Replacing the long-range repulsion in a 12-dot piece of the square lattice by a short-range lower bound

The dots, with one orbital each, lie on a square grid:

 1   2   3
     4   5
 6   7   8   9
10      11  12

The 14 nearest-neighbour bonds are 1–2–3, 4–5, 6–7–8–9, 11–12, 2–4, 3–5, 4–7, 5–8, 6–10, 8–11 and 9–12. The Hamiltonian is H = −t Σ hᵢⱼ + U Σ nᵢ↑nᵢ↓ + Σ Vᵢⱼnᵢnⱼ, where hᵢⱼ = Σσ (c†ᵢσ cⱼσ + h.c.) hops along a bond. Here t = 1 and U = 20, so energies are in units of t. The last sum has each pair of dots once. At r spacings apart, Vᵢⱼ is 8/r rounded to 0.01.

E₀ is the lowest energy of this finite extended Hubbard model with four electrons. How much of the repulsion can a short-range model keep, while staying below it as an operator?

Bounds are rounded outwards (lower ones down, upper ones up), and the uniform repulsion W is rounded down. Errors come from the printed numbers.

Up to one-body terms the repulsion is ½Σᵢⱼ Vᵢⱼnᵢnⱼ, with Vᵢᵢ = U. Some of its rows are:
dot 1: 20.00, 8.00, 4.00, 5.66, 3.58, 4.00, 3.58, 2.83, 2.22, 2.67, 2.22, 1.89
dot 2: 8.00, 20.00, 8.00, 8.00, 5.66, 3.58, 4.00, 3.58, 2.83, 2.53, 2.53, 2.22
dot 3: 4.00, 8.00, 20.00, 5.66, 8.00, 2.83, 3.58, 4.00, 3.58, 2.22, 2.67, 2.53
dot 4: 5.66, 8.00, 5.66, 20.00, 8.00, 5.66, 8.00, 5.66, 3.58, 3.58, 3.58, 2.83
dot 5: 3.58, 5.66, 8.00, 8.00, 20.00, 3.58, 5.66, 8.00, 5.66, 2.83, 4.00, 3.58
dot 6: 4.00, 3.58, 2.83, 5.66, 3.58, 20.00, 8.00, 4.00, 2.67, 8.00, 3.58, 2.53

Put xᵢ = nᵢ − ρᵢ, with ρ = (0.9, 0.13, 0.64, 0.04, 0.26, 0.18, 0.02, 0.05, 0.16, 0.81, 0.12, 0.69) rounded from the density of H's numerical ground state, so that Σxᵢ = 0; all eigenvalues below are on such neutral vectors. If V − W is positive semidefinite on them, dropping ½x·(V − W)x can only lower the energy. This is Onsager's argument, and it leaves the repulsion W and a one-body potential. The simpler model's ground state, tried in the full H, also gives an upper bound. A uniform on-site W can be as large as V's least eigenvalue, 8.614, whose charge pattern is (0.06, −0.29, 0.28, 0.38, −0.43, 0.09, −0.37, 0.52, −0.18, 0.02, −0.19, 0.12). With W = 8.61, the dropped term's mean in H's numerical ground state is spread over V's eigenvectors as follows.

eigenvalue v | ⟨x²⟩ along it | ½(v − 8.61)⟨x²⟩
8.614 | 0.1477 | 0.0003
9.608 | 0.2115 | 0.106
10.378 | 0.1788 | 0.158
11.333 | 0.2087 | 0.284
11.915 | 0.2452 | 0.405
13.193 | 0.1517 | 0.348
14.214 | 0.1516 | 0.425
16.327 | 0.0958 | 0.370
19.301 | 0.0697 | 0.373
25.038 | 0.0133 | 0.109
29.306 | 0.0189 | 0.196

A small semidefinite program then chooses, for each of three ranges, a W that is positive semidefinite on neutral vectors and makes that mean nearly least, and V − W ⪰ 0 is checked exactly after rounding. The longest-ranged W is not shown. The table has each entry where some W isn't 0.

dot or pair | V | W on-site | W up to one bond
1 | 20.00 | 15.38 | 14.70
2 | 20.00 | 5.24 | 13.30
3 | 20.00 | 12.09 | 14.32
4 | 20.00 | 8.45 | 10.44
5 | 20.00 | 8.78 | 11.51
6 | 20.00 | 9.63 | 14.02
7 | 20.00 | 8.85 | 10.59
8 | 20.00 | 5.48 | 12.09
9 | 20.00 | 10.09 | 12.69
10 | 20.00 | 13.49 | 15.38
11 | 20.00 | 8.50 | 13.29
12 | 20.00 | 11.27 | 15.44
1–2 | 8.00 | 0 | 2.61
2–3 | 8.00 | 0 | 2.26
2–4 | 8.00 | 0 | 1.31
3–5 | 8.00 | 0 | 1.75
4–5 | 8.00 | 0 | 1.22
4–7 | 8.00 | 0 | 0.86
5–8 | 8.00 | 0 | 1.94
6–7 | 8.00 | 0 | 1.52
6–10 | 8.00 | 0 | 3.23
7–8 | 8.00 | 0 | 1.88
8–9 | 8.00 | 0 | 1.09
8–11 | 8.00 | 0 | 1.44
9–12 | 8.00 | 0 | 2.70
11–12 | 8.00 | 0 | 2.77

Each interacting model's energy is certified by Cholesky factorization in every spin sector, in about 1.6 s. The best determinant found, with Sᶻ = 1, gives 13.4336, which is 0.0760 above the last row's upper bound. Errors are measured from that bound, as shares of this correlation energy.

W | largest eigenvalue of V − W | dropped term's mean in H's state | Σ⟨nᵢ↑nᵢ↓⟩ in the simpler model | E₀ ≥ | E₀ ≤ | lower bound's error
none (Hartree) | 29.31 | 9.200 | 0.82 | −20.1944 | 40.4345 | 44147%
uniform on-site | 20.70 | 2.774 | 0.06 | 5.2043 | 22.9456 | 10728%
on-site | 20.31 | 1.485 | 0.05 | 9.0984 | 17.7470 | 5604%
up to one bond | 12.13 | 0.602 | 0.01 | 12.1908 | 14.6373 | 1535%
up to two bonds | 6.95 | 0.228 | 0.003 | 13.0905 | 13.4201 | 351%
all of V | 0.00 | 0.000 | 0.002 | 13.3575 | 13.3576 | –

A lower bound loses the dropped mean plus whatever the simpler model gains by relaxing: in the row “uniform on-site”, 2.774 + 5.3793 = 8.1533. Cutting V off in the fluctuations x, while keeping the one-body potential, isn't safe. Taking U alone or U and the bonds' Vᵢⱼ as W leaves least eigenvalues of −11.39 and −10.18 in V − W, and gives energies of about 16.690 and 13.106, the first of which is above E₀.